Lowest level of a decomino with repulsive walls

· A · ·
B C D E
F G H ·
I J · ·

In the union of these 10 unit squares, a particle has the energy ∫|∇ψ|² + ∮αψ², so that ∂ψ/∂n + αψ = 0 on the boundary. Here α = 1 on every wall. Bound the lowest eigenvalue λ, in the continuum. Also bound s = ∫ψ² over the walls with α = 1, for the normalized ground state.

Bounds are rounded outwards (lower ones down, upper ones up). Gaps and the bounds on s come from the printed numbers.

A constant ψ gives λ ≤ (1×16)/10 = 8/5. Along a straight run of squares, the energy per unit probability is at least the lowest level of an interval with the same length and end coefficients.

direction | runs | length | α at the ends | level ≥
along x | A | 1 | 1, 1 | 1.7070
along x | BCDE | 4 | 1, 1 | 0.2899
along x | FGH | 3 | 1, 1 | 0.4340
along x | IJ | 2 | 1, 1 | 0.7401
along y | ACGJ | 4 | 1, 1 | 0.2899
along y | BFI | 3 | 1, 1 | 0.4340
along y | DH | 2 | 1, 1 | 0.7401
along y | E | 1 | 1, 1 | 1.7070

No square's two runs are cheaper than C's, so slicing gives λ ≥ 0.5798.

From above, try a piecewise bilinear ψ with these corner values:

 ·  4  4  ·  ·
 7 12 12  7  3
12 20 19 10  3
12 19 14  7  ·
 7 11  7  ·  ·

Summed over A to J, ∫|∇ψ|² = (384 + 516 + 340 + 460 + 204 + 340 + 124 + 484 + 444 + 460)/6 = 626 and ∫ψ² = (2496 + 6108 + 9100 + 5410 + 1290 + 9100 + 11722 + 5866 + 5622 + 6082)/36 = 5233/3. The integral of ψ² is 1216 where α = 1. So λ ≤ 5526/5233 ≤ 1.056.

Hersch's method gives each shared edge its own number p, and adds p∫ψ² over that edge to the energy on one side and −p∫ψ² on the other, which changes nothing in total. Each square then separates into intervals with these Robin coefficients at their ends (α at walls), and λ is at least the lowest square's level. The table gives each interval's two coefficients and its ground state, with rounded constants and coordinates measured within the square, and adds up the exact levels, each rounded down.

square | x ends: ground state | y ends: ground state | level ≥
A | (1, 1): cos(1.31x − 0.65) | (−0.876, 1): sinh(0.851(1−y) + 1.3) | 1.7070 − 0.7235 = 0.9835
B | (1, −0.207): cos(0.679x − 0.97) | (−0.163, 1): cos(0.723y + 0.22) | 0.4603 + 0.5227 = 0.9830
C | (0.207, 0.273): cos(0.679x − 0.30) | (−0.116, 0.876): cos(0.722y + 0.16) | 0.4604 + 0.5214 = 0.9818
D | (−0.273, 0.876): sin(0.549(1−x) + 0.56) | (−0.046, 1): cos(0.825y + 0.056) | 0.3019 + 0.6809 = 0.9828
E | (−0.876, 1): sinh(0.851(1−x) + 1.3) | (1, 1): cos(1.31y − 0.65) | −0.7235 + 1.7070 = 0.9835
F | (1, −0.136): cos(0.749x − 0.93) | (0.278, 0.163): cos(0.650y − 0.40) | 0.5602 + 0.4223 = 0.9825
G | (0.136, 0.389): cos(0.700x − 0.19) | (0.419, 0.116): cos(0.702y − 0.54) | 0.4893 + 0.4927 = 0.9820
H | (−0.389, 1): sin(0.429(1−x) + 0.41) | (1, 0.046): cos(0.893y − 0.84) | 0.1840 + 0.7978 = 0.9818
I | (1, −0.087): cos(0.792x − 0.90) | (1, −0.278): sin(0.597y + 0.54) | 0.6267 + 0.3561 = 0.9828
J | (0.087, 1): cos(0.921x − 0.094) | (1, −0.419): sin(0.368y + 0.35) | 0.8478 + 0.1355 = 0.9833

Hence λ ≥ 0.9818, set by C and H. Subdividing tightens this. Each row below uses the optimal p on its grid for the lower bound, and Rayleigh–Ritz with piecewise biquadratic functions for the upper one. Graded parts grow as 1:3:5:… from both ends.

parts per side | numbers p | functions | lower | upper | gap/upper | time
1 | 12 | 57 | 0.9825 | 0.9883 | 0.59% | 7 ms
2 equal | 64 | 193 | 0.9851 | 0.9876 | 0.25% | 20 ms
4 graded | 288 | 705 | 0.98660 | 0.98729 | 0.070% | 40 ms
8 graded | 1216 | 2689 | 0.98706 | 0.98725 | 0.019% | 0.1 s
16 graded | 4992 | 10497 | 0.987195 | 0.987243 | 0.0049% | 0.6 s

If α = 1 is changed to β, the old ground state shows that the new level is at most 0.987243 + (β − 1)s.

β | lower | upper | hence
0.5 | 0.61091 | 0.61095 | s ≤ 0.753
0.9 | 0.92406 | 0.92414 | s ≤ 0.632
1.1 | 1.0455 | 1.0457 | s ≥ 0.582
1.5 | 1.2407 | 1.2409 | s ≥ 0.506

The best biquadratic trial state has s = 0.606, with 27.2% along the left of BFI, 13.2% along the bottom of IJ, 10.3% along the top of DE, 9.1% along the bottom of H and 40.2% along the other eight.